Casimir bounds for Ni₁₀ as a polyhedron of 3 triangles, 2 quadrilaterals and 3 pentagons

All 10 sites are Ni²⁺ (s = 1). H = Σ J Sᵢ·Sⱼ over 16 bonds (model values, cm⁻¹):
J = 12 on 1–2, 1–5, 1–6, 2–3, 2–7, 3–4, 3–10, 4–5, 4–10, 5–6, 5–9, 6–7, 7–8, 8–9, 8–10, 9–10
Bound E₀, the lowest of its 59,049 energies, by splitting H into solvable pieces.

Bounds are rounded outwards (lower ones down, upper ones up). Gaps, the slack and its shares come from the printed numbers.

If H is a sum of pieces, E₀ is at least the sum of their lowest eigenvalues. S(A) sums the spins on the sites A, so S(A)² = Σ s(s+1) + 2Σ Sᵢ·Sⱼ. Two such spins of sizes a and b, coupled to c (written a ⊗ b → c), have S(A)·S(B) = [c(c+1) − a(a+1) − b(b+1)]/2. Images are under (1 6)(2 7)(3 8)(4 9).

Minimizing each bond, E₀ ≥ −16×12×1×(1 + 1) = −384. That would need S₅·S(1,4,6,9) = −4×2 = −8, below its minimum −5.

A star is a site with some of its neighbours. A linear program shares the couplings among stars:
  6 S₅·S(1,4,6,9) ≥ −6×1×(4 + 1) = −30
  6 S₁₀·S(3,4,8,9) ≥ −6×1×(4 + 1) = −30
  6 S₁·S(2,5,6) ≥ −6×1×(3 + 1) = −24; likewise S₆·S(1,5,7)
  6 S₂·S(1,3,7) ≥ −6×1×(3 + 1) = −24; likewise S₇·S(2,6,8)
  6 S₃·S(2,4,10) ≥ −6×1×(3 + 1) = −24; likewise S₈·S(7,9,10)
  6 S₄·S(3,5,10) ≥ −6×1×(3 + 1) = −24; likewise S₉·S(5,8,10)
Pairs in several pieces get their full J: 2×6 = 12 on 1–2, 1–5, 1–6, 2–3, 2–7, 3–4, 3–10, 4–5, 4–10 (and pairs equivalent by symmetry). So E₀ ≥ −30 − 30 − 2×24 − 2×24 − 2×24 − 2×24 = −252. No weights do better: ⟨Sᵢ·Sⱼ⟩ = −1 on 1–2, 1–5, 2–3, 4–10, 5–6, 6–7, 7–8, 9–10; −2 on 1–6, 2–7; −1.5 on 3–4, 3–10, 4–5, 5–9, 8–9, 8–10 obeys all such inequalities at this energy. But it makes S(1,5,6)² = 6 + 2×(−2×1 − 2) = −2, below its minimum 0.

Adding triangles:
  6 S₂·S(1,3,7) ≥ −6×1×(3 + 1) = −24; likewise S₇·S(2,6,8)
  6 S(1,5,6)² ≥ 0
  6 S₂·S(1,3) ≥ −6×1×(2 + 1) = −18; likewise S₇·S(6,8)
  6 S(3,4,10)² ≥ 0; likewise S(8,9,10)²
  12 S₅·S(4,9) ≥ −12×1×(2 + 1) = −36
Pairs in several pieces get their full J: 2×6 = 12 on 1–2, 2–3, 2–7 (and pairs equivalent by symmetry). Subtract the squares' s(s+1) terms, 54×2 = 108. So E₀ ≥ −2×24 − 2×18 − 36 − 108 = −228. Bicliques such as S(1,7)·S(2,6) gain nothing.

Any state's mean energy bounds E₀ from above. A collinear state with 2, 4, 6, 8, 9 down frustrates 1–5, 3–10, 8–9 and gives −13×12 + 3×12 = −120. In a coupled state Sᵢ acts as gᵢS(A) (projection theorem), with g = 1 at first. Joining A to B adds the energy K times the product S(A)·S(B), where K = Σ J gᵢgⱼ over the bonds between them:
  Align S(1,3,7) to 3: g = 1/3.
  Align S(2,6) to 2: g = 1/2.
  Align S(5,10) to 2: g = 1/2.
  S₄ with S(5,10), 1 ⊗ 2 → 1: product (2 − 2 − 6)/2 = −3, K = 2×12×(1/2) = 12, energy −36; g scales by (2 − 3)/2 = −1/2 and 3/2.
  S(4,5,10) with S₈, 1 ⊗ 1 → 2: product (6 − 2 − 2)/2 = 1, K = 12×(3/4) = 9, energy 9; g scales by 1/2 and 1/2.
  S(1,3,7) with S(2,6), 3 ⊗ 2 → 1: product (2 − 12 − 6)/2 = −8, K = 5×12×(1/3)×(1/2) = 10, energy −80; g scales by (12 − 8)/2 = 2 and −1.
  S(1,2,3,6,7) with S(4,5,8,10), 1 ⊗ 2 → 1: product (2 − 2 − 6)/2 = −3, K = 2×12×(3/8)×(2/3) + 12×(−1/4)×(2/3) + 12×(−1/2)×(3/8) + 12×(1/2)×(2/3) = 5.75, energy −17.25; g scales by (2 − 3)/2 = −1/2 and 3/2.
  S(1…8,10) with S₉, 1 ⊗ 1 → 0: product (0 − 2 − 2)/2 = −2, K = 2×12×(9/16) + 12×(3/4) = 22.5, energy −45.
So E₀ ≤ −36 + 9 − 80 − 17.25 − 45 = −169.25, with S = 0.

method | certified E₀ | relative gap to −180.87
16 bonds | ≥ −384.00 | 112%
+ 54 stars | ≥ −252.00 | 39%
+ 3 triangles | ≥ −228.00 | 26%
+ 2 bicliques | ≥ −228.00 | 26%
+ mixtures of S(A)², S(B)², S(A)·S(B) (0.6 s) | ≥ −195.98 | 8.4%
SDP, ⟨O†O⟩ ≥ 0 for O linear in the spins (25 moments, <0.1 s) | ≥ −260.80 | 44%
SDP, O quadratic (560 moments, 0.4 s) | ≥ −187.72 | 3.8%
collinear | ≤ −120.00 | 34%
coupled | ≤ −169.25 | 6.4%
matrix-product state (51 multiplets kept, S = 0, 0.7 s) | ≤ −180.87 | 0

Uncertified ⟨Sᵢ·Sⱼ⟩, averaged over images, in the matrix-product state (coupled state in brackets): −1.297 (−1.333) on 1–2, −0.351 (−0.094) on 1–5, −1.291 (−1.333) on 1–6, −1.389 (−1.167) on 2–3, −1.117 (−1.333) on 2–7, −0.686 (−0.500) on 3–4, −0.131 (0.000) on 3–10, −1.240 (−1.313) on 4–5, −1.239 (−1.313) on 4–10. The last split's slack, −180.87 + 228 = 47.13, divides among its pieces by how far their means in that state (from unrounded correlations) exceed their minima:
piece | mean | minimum | share with images
6 S(3,4,10)² | 11.3 | 0 | 48%
6 S(1,5,6)² | 12 | 0 | 25%
12 S₅·S(4,9) | −29.8 | −36 | 13%
6 S₂·S(1,3) | −16.1 | −18 | 8%
6 S₂·S(1,3,7) | −22.8 | −24 | 5%
Rounding makes the shares total 99%.